A lower bound on the ⁴S° energy of Zn²⁵⁺ from three moments of the distance between electrons

In Zn²⁵⁺, N = 5 electrons move around a fixed nucleus of charge Z = 30. In atomic units their nonrelativistic Hamiltonian is H = Σ h_i + Σ 1/r_ij, with h = −½∇² − Z/r and the second sum over the 10 pairs. We bound E, the lowest energy with total spin S = 3/2, orbital angular momentum L = 0 and odd parity, in the continuum and not just in a basis set. H conserves those and the z components of S and L, so we fix them all. States and levels of H always mean those of this sector. Working is shown rounded, but the final bounds have been verified in interval arithmetic from the exact integrals. Bounds on E are rounded outwards, and the windows between them come from the printed numbers. Some other working uses unrounded values, so its last digits may not match, and a number printed as zero may only be small.

Shells and pairs
The levels of h are −Z²/2n², which is −450 for the K shell (1s) and −112.5 for the L shell (2s and 2p). Call everything orthogonal to them external, or X. There h ≥ −Z²/18 = −50.0. The lowest occupation of the shells is K²L³, with a one-electron energy of −(11/8)Z² = −1237.5. Its only ⁴S° term comes from the configuration 1s² 2p³.

The mean of any function of r₁₂ in a pair state is a combination of the direct and exchange radial integrals F^k and G^k of its k-th Legendre component. For Z = 1 these are:
integral | r₁₂ | 1/r₁₂ | 1/r₁₂²
F⁰(1s,1s) | 35/16 | 5/8 | 2/3
F⁰(1s,2s) | 1007/162 | 17/81 | 0.09007
G⁰(1s,2s) | −896/19683 | 16/729 | 512/10935
F⁰(1s,2p) | 2549/486 | 59/243 | 0.08833
G¹(1s,2p) | −896/2187 | 112/2187 | 256/3645
F⁰(2s,2s) | 2167/256 | 77/512 | 4/105
F⁰(2s,2p) | 2001/256 | 83/512 | 17/420
G¹(2s,2p) | −837/256 | 45/512 | 3/56
F⁰(2p,2p) | 1815/256 | 93/512 | 11/210
F²(2p,2p) | −165/256 | 45/512 | 2/21

They scale as 1/Z, Z and Z². Here are the pair states at Z = 30, with the mean number of pairs that the ⁴S° term has in each.
pair | number | integrals | ⟨r₁₂⟩ | ⟨1/r₁₂⟩ | ⟨1/r₁₂²⟩
1s² ¹S | 1 | F⁰ | 0.07292 | 18.75 | 600.0
1s2s ¹S | 0 | F⁰ + G⁰ | 0.2057 | 6.955 | 123.2
1s2s ³S | 0 | F⁰ − G⁰ | 0.2087 | 5.638 | 38.92
1s2p ¹P° | 3/2 | F⁰ + (1/3)G¹ | 0.1703 | 7.796 | 100.6
1s2p ³P° | 9/2 | F⁰ − (1/3)G¹ | 0.1794 | 6.772 | 58.43
2s² ¹S | 0 | F⁰ | 0.2822 | 4.512 | 34.29
2s2p ¹P° | 0 | F⁰ + (1/3)G¹ | 0.2242 | 5.742 | 52.50
2s2p ³P° | 0 | F⁰ − (1/3)G¹ | 0.2969 | 3.984 | 20.36
2p² ¹S | 0 | F⁰ + (2/5)F² | 0.2277 | 6.504 | 81.43
2p² ³P | 3 | F⁰ − (1/5)F² | 0.2406 | 4.922 | 30.00
2p² ¹D | 0 | F⁰ + (1/25)F² | 0.2355 | 5.555 | 50.57
The pairs 2s² ¹S and 2p² ¹S have the same symmetry. The element between them, −G¹(2s,2p)/√3, is 0.06292 for r₁₂ and −1.522 for 1/r₁₂.

The upper bound
Summed over the pairs, the repulsion is 18.75 + (3/2)·7.796 + (9/2)·6.772 + 3·4.922 = 75.7, so the hydrogenic state has the energy −1161.8. With Z − q in place of Z in its orbitals, it has −(11/8)(Z² − q²) + 2.523(Z − q). That is least at q = 0.917, and gives E ≤ −1162.9. Hydrogenic orbitals with the separate charges 29.6 for 1s and 27.7 for 2p give E ≤ −1163.9.

A first lower bound
Bazley's inequality says that 1/r₁₂ ≥ Π(Π r₁₂ Π)⁻¹Π for any projector Π on pair states. For each pair we may choose Π according to where the other electrons are, since that commutes with everything that acts on the pair. Take Π to project on the KK, KL or LL pair states, whichever makes the number of K electrons 2. The resulting Hamiltonian conserves the occupation of the shells. With two K electrons, each pair within the K and L shells keeps a repulsion of 1/⟨r₁₂⟩. The exception is 2s² ¹S with 2p² ¹S, whose 2 × 2 matrix has to be inverted. That gives them 3.777 and 4.679, with −1.044 between them. All other pairs keep nothing.

In K²L³ the repulsion kept is 13.71 + (3/2)·5.873 + (9/2)·5.575 + 3·4.156 = 60.1, which gives an energy of −1177.4. In K²L²X, the K and L electrons must have spin 1. Of such terms, 1s² 2s 2p ³P° keeps the least repulsion, 13.71 + (1/2)·4.862 + (3/2)·4.791 + (1/2)·5.873 + (3/2)·5.575 + 3.368 = 38.0. In the same way, each other occupation that occurs in the sector has a floor under its energy.
occupation | one-electron energy ≥ | lowest term | repulsion kept | floor
K²L²X | −1175.0 | 1s² 2s 2p ³P° | 38.0 | −1137.0
K²LX² | −1112.5 | 1s² 2s ²S | 23.3 | −1089.2
KL⁴ | −900.0 | – | 0 | −900.0
KL³X | −837.5 | – | 0 | −837.5
KL²X² | −775.0 | – | 0 | −775.0
L⁵ | −562.5 | – | 0 | −562.5
L⁴X | −500.0 | – | 0 | −500.0
L³X² | −437.5 | – | 0 | −437.5
Of the remaining occupations that symmetry doesn't rule out, K²X³ has the lowest floor, −1036.3.
Every floor is higher, so E ≥ −1177.5.

Spending the spare energy
The other occupations have energy to spare, and we can trade it for more repulsion in the lowest one. Write V = 1/r₁₂, W = Π(Π r₁₂ Π)⁻¹Π and Q = 1 − Π. Bazley's inequality loses Δ = ΠVΠ − W. For any operator Y, expanding (1 − r₁₂Y)†V(1 − r₁₂Y) ≥ 0 gives V ≥ Y + Y† − Y†r₁₂Y. With Y = (1 − τ)W + τVΠ, that is V ≥ ΠVΠ − (1 − τ)²Δ + τ(QVΠ + ΠVQ). The last term takes the pair out of Π, and we remove it by completing a square with any κ > 0:
V ≥ ΠVΠ − (1 − τ)²Δ − τ²σ²/κ − κQ, where σ² = ΠV²Π − (ΠVΠ)².
The best τ is Δκ/(Δκ + σ²), which recovers τΔ. In return, a pair that is outside Π now attracts with strength κ. We use this only where the other electrons' shells are those of K²L³ less a pair in Π, with its own κ and τ for KK, KL and LL pairs, and keep Bazley's inequality elsewhere.

For example, 1s2p ³P° has Δ = 6.772 − 1/0.1794 = 1.20 and σ² = 58.43 − 6.772² = 12.6. For small κ a class of pairs recovers about κΔ²/σ². Summed over the pairs:
pairs | Δ | σ² | Δ²/σ²
KK | 5.04 | 248 | 0.10
KL | 8.27 | 116 | 0.59
LL | 2.30 | 17.3 | 0.30

Each other occupation pays for every pair whose removal leaves the same shells as removing a pair from K²L³. Its spare energy, the height of its floor above −1177.4, has to cover both that payment and the gain in the bound.
occupation | spare energy | payment
K²L²X | 40.4 | 2κ_KL + 2κ_LL
K²LX² | 88.3 | κ_LL
KL⁴ | 277.4 | 4κ_KK + 6κ_KL
KL³X | 339.9 | κ_KK + 3κ_KL
KL²X² | 402.4 | κ_KL
L⁵ | 614.9 | 10κ_KK
L⁴X | 677.4 | 4κ_KK
L³X² | 739.9 | κ_KK

The occupation with the least to spare for each payment is K²L²X. A unit of its spare energy buys at first 0.59/2 = 0.29 from KL pairs or 0.30/2 = 0.15 from LL pairs. It pays nothing for KK pairs, so only the other occupations limit κ_KK. We optimize the prices in several forms, to two digits, and note which occupation has the least left over.
form | κ_KK | κ_KL | κ_LL | least left over | gain
all equal | 8.8 | 8.8 | 8.8 | K²L²X | 5.2
only KK pairs | 61 | 0 | 0 | L⁵ | 2.8
only KK and KL pairs | 43 | 16 | 0 | K²L²X | 6.7
only KK and LL pairs | 61 | 0 | 18 | K²L²X | 4.4
all free | 49 | 12 | 4.2 | K²L²X | 7.1

The proof
KK pairs: σ²/κ is 248/49 = 5.07, so take τ = 0.50 ≈ 5.04/(5.04 + 5.07). The loss is 0.50²·5.04 + 0.50²·5.07 = 2.53.
KL pairs: σ²/κ is 116/12 = 9.69, so take τ = 0.46 ≈ 8.27/(8.27 + 9.69). The loss is 0.54²·8.27 + 0.46²·9.69 = 4.46.
LL pairs: σ²/κ is 17.3/4.2 = 4.13, so take τ = 0.36 ≈ 2.30/(2.30 + 4.13). The loss is 0.64²·2.30 + 0.36²·4.13 = 1.48.
So K²L³ keeps a repulsion of 75.7 − 8.5 = 67.2, for an energy of −1170.3. After paying, the lowest other floors are −1137.0 − 2·12 − 2·4.2 = −1169.4 for K²L²X, −900.0 − 4·49 − 6·12 = −1168.0 for KL⁴ and −1089.2 − 4.2 = −1093.4 for K²LX².

Result
−1170.3 ≤ E ≤ −1163.9. The window of 6.4 is 8.5% of the hydrogenic state's repulsion, where Bazley's inequality alone left 13.6.